Temple's inequality by Wick ordering in two dimensions

A particle in two dimensions has H = −∇² + V with V = x⁴/10 + 2y⁴ − x²y/10 (ħ²/2m = 1). E₀ is its lowest energy. Enclose E₀ from the mean and variance of H in a Gaussian.

Bounds are rounded outwards (lower ones down, upper ones up), and energy variances are rounded up. Gaps and percentages come from the rounded numbers as printed.

The ground state is unchanged by every reversal of coordinates that keeps V; let E₁ be the next such level. With V₀ = 4x²/9 + 16y²/9,
  V − V₀ = (1/10)(x² − y/2 − 20/9)² + 2(y² − 19/36)² + (37/120)(y − 40/111)² − 8719/7992
V₀'s first such excited state is the one that grows as x² times its Gaussian, at 2/3 + 4/3 + 4/3 + 4/3 = 14/3, so E₁ ≥ 14/3 − 8719/7992 > 7/2 = ρ. If E₁ ≥ ρ, then (H − E₀)(H − ρ) ≥ 0, so a state of mean energy η < ρ and variance σ² gives Temple's bounds η − σ²/(ρ − η) ≤ E₀ ≤ η.

If a Gaussian φ² gives x the variance α, the Wick powers :x²: = x² − α, :x³: = x³ − 3αx and :x⁴: = x⁴ − 6αx² + 3α² are orthogonal, with ⟨(:xⁿ:)²⟩ = n!αⁿ. Mixed powers are their products. In them, the constant term of Hφ/φ is η and the rest gives σ².

Take φ = e^(−x²/2 − y²), with variances (1/2, 1/4). Then
  Hφ/φ = x⁴/10 + 2y⁴ − x²y/10 − x² − 4y² + 3
    = (1/10):x⁴: + 2:y⁴: − (1/10):x²y: − (7/10):x²: − :y²: − (1/20):y: + 39/20
  σ² = (1/10)²(3/2) + 2²(3/32) + (1/10)²(1/8) + (7/10)²(1/2) + (1/8) + (1/20)²(1/4) ≤ 0.762
with 49% of that from :y⁴:. So η = 39/20 and E₀ ≥ 39/20 − 0.762/(7/2 − 39/20) = 4521/3100 > 1.45.

Take φ = e^(−x²/3 − y²), with variances (3/4, 1/4). Then
  Hφ/φ = x⁴/10 + 2y⁴ − x²y/10 − 4x²/9 − 4y² + 8/3
    = (1/10):x⁴: + 2:y⁴: − (1/10):x²y: + (1/180):x²: − :y²: − (3/40):y: + 901/480
  σ² = (1/10)²(243/32) + 2²(3/32) + (1/10)²(9/32) + (1/180)²(9/8) + (1/8) + (3/40)²(1/4) ≤ 0.581
with 65% of that from :y⁴:. So η = 901/480 and E₀ ≥ 901/480 − 0.581/(7/2 − 901/480) > 1.51.

So 1.51 ≤ E₀ ≤ 1.88, a gap of 20% of the zero-point energy (1.83). Numerically (uncertified) E₀ ≈ 1.827. On the same scale the lower bounds 1.45 and 1.51 miss it by 21% and 17%, and the upper bounds 1.95 and 1.88 by 6.7% and 2.9%.